Ground-state conditions on ⟨ZZ⟩ for the transverse-field Ising ferromagnet on the Cairo pentagonal lattice, J = (−1, −1), h = 1

Spins 1/2 with Pauli matrices X, Y, Z sit on the infinite Cairo pentagonal lattice (the dual of the tiling 3².4.3.4). Its 2D cell has six sites (A1, A2, B1 to B4), and B2(0,−1) is B2 shifted by (0,−1) cells. Each cell's ten bonds form two symmetry classes:
class 1, J₁ = −1: A1–B1, A1–B2(0,−1), A1–B3, A1–B4, A2–B1(1,0), A2–B2, A2–B3, A2–B4(1,1) (making a connected net)
class 2, J₂ = −1: B1–B2, B3–B4(1,0) (making dimers)
H = Σ J ZᵢZⱼ − h Σ Xᵢ counts each bond once, with h = 1. Bound z₂, the mean of ⟨ZZ⟩ over the class-2 bonds, from both sides, for every periodic state that has the least energy per site, e.

Bounds and ranges are rounded outwards (lower ends down, upper ends up). Widths and percentages come from the printed numbers.

Let z₁, z₂ be the means of ⟨ZZ⟩ over each class and x(A), x(B) those of ⟨X⟩ over each letter's sites. Then e = −(4/3)z₁ − (1/3)z₂ − (1/3)x(A) − (2/3)x(B). A ground state is stationary, ⟨[H, O]⟩ = 0 for any local O. It is also stable, ⟨P†[H, P]⟩ ≥ 0, as no local operator P can lower its energy (Bratteli–Kishimoto–Robinson). Both conditions are linear in the state, so they survive averaging over symmetries.

Call B1 site 0 and its neighbours A1, A2(−1,0), B2 sites 1 to 3. Then
  [H, Z₀]/2i = Y₀
  [H, Y₀]/2i = −Z₀ + X₀Z₁ + X₀Z₂ + X₀Z₃
For P = aZ₀ + ibY₀, stability reads a²(x(B)) + 2ab(1) + b²(x(B) + 2z₁ + z₂) ≥ 0 for all real a and b. So x(B) > 0 and, since |⟨ZZ⟩| ≤ 1, the determinant gives x(B)² + 3x(B) ≥ 1. That alone proves x(B) ≥ 0.302.
Stationarity of Y₀Z₁, with equivalent strings merged, is
  x(B) + ⟨Y₀Y₁⟩ − z₁ + ⟨X₀Z₁Z₂⟩ + ⟨X₀Z₁Z₃⟩ = 0.

Any state bounds e from above. These repeat a unit along the given cell vectors, perhaps with commuting or disjoint gates on top, so that interval arithmetic can evaluate them on the infinite lattice.
optimized unit | repeated by | e ≤
six unentangled spins | (1,0) (0,1) | −1.8190
six spins with 10 commuting gates exp(−iθSᶻSᶻ), one a bond, in local axes | (1,0) (0,1) | −1.8204
one 15-site and one 9-site cluster | (2,−2) (1,1) | −1.8201
one 12-site cluster joined by three 4-site gates | (1,0) (0,2) | −1.8205

The matrix ⟨P†Q⟩ over any list of operators is positive semidefinite in every state. A ground state averaged over symmetries keeps its energy, so entries can be equated under translations and 8 point operations, and many vanish or coincide by spin symmetries and time reversal. Optimizing over the remaining entries, or moments, is a semidefinite program, whose dual certificate is verified in interval arithmetic. Lists are centred on A1 and B1, with 1 included, and reach is the sum of an operator's sites' distances from the centre, in bonds. This positivity uses X, Y, Z to reach 2 (39+36); H's own bond strings to reach 6 (32+31); other Pauli strings on bonds to reach 1 (32+24); products of spins two steps apart to reach 2 (126+99). Stability uses X, Y, Z to reach 2 (39+36); bond strings to reach 1 (36+27). The equations come from those short products O of two listed operators whose commutator needs no new moment. Each row minimizes and maximizes z₂, and also e where no trial energy is assumed.
row | constraints | moments | equations | z₂ | width, of the possible 2 | e | seconds for z₂
1 | positivity, and e at most the unentangled state's | 1207 | 0 | 0.851 to 0.921 | 3.5% | ≥ −1.8219 | 3
2 | positivity, and e at most the best trial state's | 1207 | 0 | 0.863 to 0.912 | 2.5% | ≥ −1.8219 | 3
3 | positivity and stationarity, with no trial state | 1207 | 33 | −1.000 to 1.000 | 100% | −1.8217 to 1.4311 | 3
4 | row 3, and stability for P on one site | 1207 | 33 | −0.106 to 0.894 | 50% | −1.8217 to −1.0319 | 4
5 | row 3, and stability for sums of one-site operators | 1267 | 54 | 0.028 to 0.893 | 43% | −1.8217 to −1.1351 | 3
6 | row 5, with bond strings in those sums | 1425 | 118 | 0.233 to 0.891 | 33% | −1.8216 to −1.2847 | 5
7 | row 6 without stationarity | 1425 | 0 | 0.155 to 0.892 | 37% | −1.8219 to −1.2564 | 5
8 | row 6, and e at most the best trial state's | 1425 | 118 | 0.884 to 0.891 | 0.35% | ≥ −1.8216 | 6
9 | row 8 with longer lists | 3385 | 328 | 0.887 to 0.891 | 0.20% | ≥ −1.8209 | 59

Row 9 takes X, Y, Z to reach 3 (75+72); three-spin products to reach 2 (162+81) for positivity and X, Y, Z to reach 3 (75+72) for stability. The trial energy alone (row 2) leaves a window of 0.049, stability and stationarity alone (row 6) leave 0.658, and together (row 8) they leave 0.007. With no wavefunction at all, the conditions prove e ≤ −1.2847, which is weaker than even the unentangled state.

The rows' certificates aren't printed. Row 9 gives the best lower bound on e, and a trial state the best upper one. So −1.8209 ≤ e ≤ −1.8205. Quantum Monte Carlo on 864 sites at temperature 1/10 gives an uncertified −1.8203 ± 0.0004, which is 0.0002 above the upper bound, but within its error of it.
The result is 0.887 ≤ z₂ ≤ 0.891, from row 9. The unentangled state has 0.892, which is ruled out, and the best trial state has 0.891. Row 8 also bounds other symmetry-averaged means:
mean | proved range
z₁ | 0.904 to 0.911
x(A) | 0.261 to 0.272
x(B) | 0.333 to 0.344
ZZ on A1–B2 (2 steps apart) | 0.901 to 0.909
ZZ on A1–A2 (2 steps apart) | 0.922 to 0.931
ZZ on A1–B1(1,0) (3 steps apart) | 0.898 to 0.910

At other fields, row 6 needs no trial state to give:
h | z₂ | e | width of e's range, relative to its lower end
0.25 | −0.056 to 0.994 | −1.6763 to −0.5616 | 66%
0.5 | 0.014 to 0.973 | −1.7050 to −0.8051 | 53%
0.75 | 0.146 to 0.939 | −1.7532 to −1.0487 | 40%
1.25 | 0.276 to 0.831 | −1.9108 to −1.5150 | 21%
1.5 | 0.286 to 0.759 | −2.0222 to −1.7431 | 14%
2 | 0.255 to 0.578 | −2.3152 to −2.2014 | 4.9%